A quadrilateral in the magnetic field B = 1

The vertices are (1, 0), (7, 2), (3, 6) and (0, 1). Bound the lowest eigenvalue λ₁ of the continuum (−i∇ − A)², with curl A = B and hard walls.

Bounds, including that on |A|, are rounded outwards (lower ones down, upper ones up). Percentages come from the printed bounds.

The flux is 1×20/2π = 3.18 quanta. Take A = B(−0.5y + 1.2, 0.5x − 1.7).

corner | A/B | squared
(1, 0) | (1.2, −1.2) | 2.88
(7, 2) | (0.2, 1.8) | 3.28
(3, 6) | (−1.8, −0.2) | 3.28
(0, 1) | (0.7, −1.7) | 3.38

So |A| ≤ 1.84B, and by the triangle inequality no √λₙ moves faster than 1.84 per unit of B. If the bound so carried for level n exceeds Ritz value n − 1, Lehmann–Goerisch restores tight lower bounds below n. Each step thus spends at least one level. At B = 0, where Lehmann–Goerisch starts the chain from Liu's bound on a higher level, 1.1273 ≤ λ₁ ≤ 1.1274. Each row carries one bound to the next field, checks it against the Ritz value below it, and encloses λ₁ there.

at the old B | new B | carried bound | Ritz | λ₁
λ₂₇ ≥ 20.77 | 0.01 | (√20.77 − 0.0184)² ≥ 20.60 | λ₂₆ ≤ 20.26 | 1.127 to 1.128
λ₂₅ ≥ 19.30 | 0.02 | (√19.30 − 0.0184)² ≥ 19.13 | λ₂₄ ≤ 18.32 | 1.127 to 1.128
λ₂₃ ≥ 17.86 | 0.03 | (√17.86 − 0.0184)² ≥ 17.70 | λ₂₂ ≤ 17.39 | 1.127 to 1.128
λ₂₂ ≥ 17.24 | 0.04 | (√17.24 − 0.0184)² ≥ 17.08 | λ₂₁ ≤ 16.70 | 1.127 to 1.128
λ₂₁ ≥ 16.42 | 0.05 | (√16.42 − 0.0184)² ≥ 16.27 | λ₂₀ ≤ 16.04 | 1.128 to 1.129
λ₁₉ ≥ 15.49 | 0.11 | (√15.49 − 0.1104)² ≥ 14.63 | λ₁₈ ≤ 14.40 | 1.130 to 1.131
λ₁₈ ≥ 14.26 | 0.17 | (√14.26 − 0.1104)² ≥ 13.43 | λ₁₇ ≤ 13.30 | 1.135 to 1.136
λ₁₆ ≥ 12.87 | 0.2 | (√12.87 − 0.0552)² ≥ 12.47 | λ₁₅ ≤ 12.30 | 1.138 to 1.139
λ₁₄ ≥ 11.98 | 0.27 | (√11.98 − 0.1288)² ≥ 11.10 | λ₁₃ ≤ 11.05 | 1.147 to 1.148
λ₁₃ ≥ 10.96 | 0.35 | (√10.96 − 0.1472)² ≥ 10.00 | λ₁₂ ≤ 9.900 | 1.161 to 1.162
λ₁₂ ≥ 9.867 | 0.41 | (√9.867 − 0.1104)² ≥ 9.185 | λ₁₁ ≤ 9.148 | 1.173 to 1.174
λ₁₁ ≥ 9.097 | 0.43 | (√9.097 − 0.0368)² ≥ 8.876 | λ₁₀ ≤ 8.767 | 1.178 to 1.179
λ₁₀ ≥ 8.744 | 0.49 | (√8.744 − 0.1104)² ≥ 8.103 | λ₉ ≤ 8.000 | 1.193 to 1.194
λ₉ ≥ 7.987 | 0.58 | (√7.987 − 0.1656)² ≥ 7.078 | λ₈ ≤ 6.976 | 1.220 to 1.221
λ₈ ≥ 6.966 | 0.63 | (√6.966 − 0.092)² ≥ 6.488 | λ₇ ≤ 6.406 | 1.236 to 1.237
λ₇ ≥ 6.402 | 0.71 | (√6.402 − 0.1472)² ≥ 5.678 | λ₆ ≤ 5.585 | 1.265 to 1.266
λ₆ ≥ 5.579 | 0.82 | (√5.579 − 0.2024)² ≥ 4.663 | λ₅ ≤ 4.608 | 1.310 to 1.311
λ₅ ≥ 4.605 | 0.88 | (√4.605 − 0.1104)² ≥ 4.143 | λ₄ ≤ 4.081 | 1.337 to 1.338
λ₄ ≥ 4.078 | 1 | (√4.078 − 0.2208)² ≥ 3.234 | λ₃ ≤ 3.043 | 1.39655 to 1.39656

After 19 steps with 531 quintic functions (3.0 s), 1.39655 ≤ λ₁ ≤ 1.39656, a width of 0.0037% of the magnetic shift, which is about 1.39656 − 1.1273 = 0.26926. Also 2.151 ≤ λ₂ ≤ 2.152 and 3.041 ≤ λ₃ ≤ 3.043. The Landau bound λ₁ ≥ B reaches 72% of λ₁, and the diamagnetic bound, which is the field-free 1.1273, reaches 81%. Uncertified, the field-free state has the position covariance C ≈ [0.698, 0.125; 0.125, 0.580], so its shift B² det C/tr C ≈ 0.305 in the best linear gauge is 1.13 times the true one.